TM gap above band 2 of a rectangular photonic crystal of round rods, with plane group pg

Light in the plane of an infinite crystal obeys −∇²E = (2πν)² εE, for the field perpendicular to the plane, where ν is 1 over the vacuum wavelength. The cell is spanned by perpendicular vectors of lengths 1 and 0.8. With centres in fractional coordinates, ε = 12 in discs of radius 0.07 centred at (0, 0) and (0, 1/2); ε = 12 in discs of radius 0.14 centred at (0.4, 0.4) and (0.6, 0.9); and ε = 1 elsewhere. Bound max ν₂(k) and min ν₃(k) over the Brillouin zone.

Bounds, including that on |k|, are rounded outwards (lower ones down, upper ones up). So are the percentages that bound gap/midgap, which come from the printed bounds on ν.

Wave vectors are listed in the reciprocal basis, so exp(2πi G·r) is periodic for integers G = (h, j), and |G|² = h² + 1.5625j². The discs fill f = 2×π×0.07²/0.8 ≈ 0.03848 and 2×π×0.14²/0.8 ≈ 0.15394 of the cell. So ε has mean 3.117 and Fourier coefficients 11 × Σ f F S, where F = 2J₁(x)/x at x = 2π|G| × radius, and S is the mean of exp(−2πi G·r) over the centres. These are the first few, with each entry calculated from unrounded values:

G | G² | x | F | S | coefficient
(1, 0) | 1 | 0.44, 0.88 | 0.976, 0.906 | 1, −0.809 | −0.828
(0, 1) | 1.5625 | 0.55, 1.10 | 0.963, 0.856 | 0, 0 | 0
(1, 1) | 2.5625 | 0.70, 1.41 | 0.939, 0.772 | 0, −0.345 + 0.476i | −0.452 + 0.621i
(2, 0) | 4 | 0.88, 1.76 | 0.906, 0.660 | 1, 0.309 | 0.729
(2, 1) | 5.5625 | 1.04, 2.07 | 0.871, 0.550 | 0, 0.559 − 0.769i | 0.521 − 0.717i
(0, 2) | 6.25 | 1.10, 2.20 | 0.856, 0.506 | 1, 0.309 + 0.951i | 0.627 + 0.814i
(1, 2) | 7.25 | 1.18, 2.37 | 0.835, 0.445 | 1, −0.25 − 0.769i | 0.165 − 0.580i

Write [g] for a function's matrix in the kept plane waves. Ritz's method, with [ε], gives upper bounds. By Cauchy–Schwarz, multiplication by a positive g is at least the operator that is [1/g]⁻¹ on those waves and 0 on the rest. Apply that to g = c − ε, with a constant c > 12. The omitted waves then decouple and see ε = c. So replacing [ε] by c − [1/g]⁻¹ gives lower bounds, so long as each omitted wave has |k + G|² ≥ cν².

For example, at k = (1/2, 0) keep the two waves with |k + G|² = 0.25, the next having 1.8125. The better standing wave puts 0.1924 + 0.0753 of its square in the discs, so ν₁² ≤ 0.25/(0.2677×12 + 0.7323×1), or ν₁ ≤ 0.252. For ν = 0.226, c ≈ 35.49, and the replacement's larger eigenvalue is c − 1/(0.2677×0.042571 + 0.7323×0.028994) ≈ 4.842, at most |k|²/ν² ≈ 4.895. So ν₁ ≥ 0.226 there.

Symmetry and time reversal leave 1/4 of the zone, a quadrilateral with corners Γ = (0, 0), X = (1/2, 0), Y = (0, 1/2) and S = (1/2, 1/2). There |k| ≤ 0.801, so c = (least omitted |G| − 0.801)²/0.63², rounded down, serves up to ν = 0.63. Where a coarse search puts the edges:

waves | next G² | c | ν₂ at Γ | ν₃ at (1/2, 3/8) | time
15 | 6.25 | 7.27 | ≤ 0.462, no lower bound | ≤ 0.506, no lower bound | 5 ms
47 | 18.0625 | 29.9 | [0.4423, 0.4510] | [0.465, 0.488] | 14 ms
133 | 55.0625 | 110 | [0.4494, 0.4506] | [0.4818, 0.4843] | 89 ms
353 | 140.5625 | 307 | [0.45018, 0.45044] | [0.48344, 0.48401] | 0.99 s

With 353 waves, the symmetry points and corners have:

k | vacuum ν² | ν₂ | ν₃
Γ | 0, 1 (×2) | [0.450, 0.451] | [0.502, 0.503]
X | 1/4 (×2), 29/16 (×4) | [0.315, 0.317] | [0.512, 0.513]
Y | 0.39 (×2), 1.39 (×4) | [0.323, 0.324] | [0.584, 0.586]
S | 0.64 (×4) | [0.358, 0.359] | [0.523, 0.524]

The quadratic form is convex in k. So on a triangle, the top Ritz value in the centre's two lowest states is greatest at a corner, and bounds ν₂ from above. Five triangles give ν₂ ≤ 0.4917:

corners | its ν there
Γ, (0, 1/4), (1/4, 1/4) | 0.4696, 0.4348, 0.4164
Γ, X, (1/4, 1/4) | 0.4917, 0.3375, 0.4199
(0, 1/4), Y, (1/4, 1/4) | 0.4271, 0.3486, 0.4320
(1/4, 1/4), Y, S | 0.4346, 0.3494, 0.3975
(1/4, 1/4), X, S | 0.4200, 0.3411, 0.4517

For ν₃, take the lower-bound form, replace it by its tangent in k at the centre, and add a large penalty, of rank two, on its own two lowest states there. The least eigenvalue is then at most ν₃², and concave in k, so it's least at a corner. Five triangles give ν₃ ≥ 0.4653:

corners | its ν there
Γ, Y, (1/4, 1/4) | 0.4709, 0.5405, 0.4806
Γ, X, (1/4, 1/4) | 0.4653, 0.4872, 0.4803
(1/4, 1/4), Y, S | 0.4689, 0.5596, 0.4752
(1/4, 1/4), X, (1/2, 1/4) | 0.4753, 0.5010, 0.4803
(1/4, 1/4), (1/2, 1/4), S | 0.4808, 0.4692, 0.4736

Now bisect the worst cell repeatedly, each half keeping its parent's bound if that is better.

triangles | max ν₂ ≤ | min ν₃ ≥ | gap/midgap ≥ | time
2 + 2 | 0.5182 | 0.3762 | not proved | 0.7 s
5 + 5 | 0.4917 | 0.4653 | not proved | 1.9 s
20 + 20 | 0.4509 | 0.4782 | 5.8% | 8.8 s
80 + 80 | 0.4505 | 0.4798 | 6.2% | 42 s

So 0.4505 < ν < 0.4798 has no TM mode. Conversely ν₂ ≥ 0.45018 at Γ and ν₃ ≤ 0.4804 at (1/2, 21/64), which encloses both edges and limits the ratio to 6.5%. Before rounding, the cutoff's uncertainty in those two levels makes up nearly all of the enclosures' combined width. Those two Ritz states hold 95% and 75% of their electric energy where ε = 12.

TE modes fill this gap: band 2 runs from below 0.446 at X to above 0.629 at Γ.

With 147 waves and other sizes:

radius | max ν₂ | min ν₃
0.055, 0.125 | [0.475, 0.478] | [0.525, 0.530]
0.065, 0.135 | [0.457, 0.459] | [0.492, 0.496]
0.075, 0.145 | [0.441, 0.443] | [0.463, 0.466]
0.085, 0.155 | [0.427, 0.429] | [0.436, 0.440]

Raising ε anywhere lowers every frequency, so 0.459 < ν < 0.463 stays free of TM modes even if each radius errs independently by up to 0.005.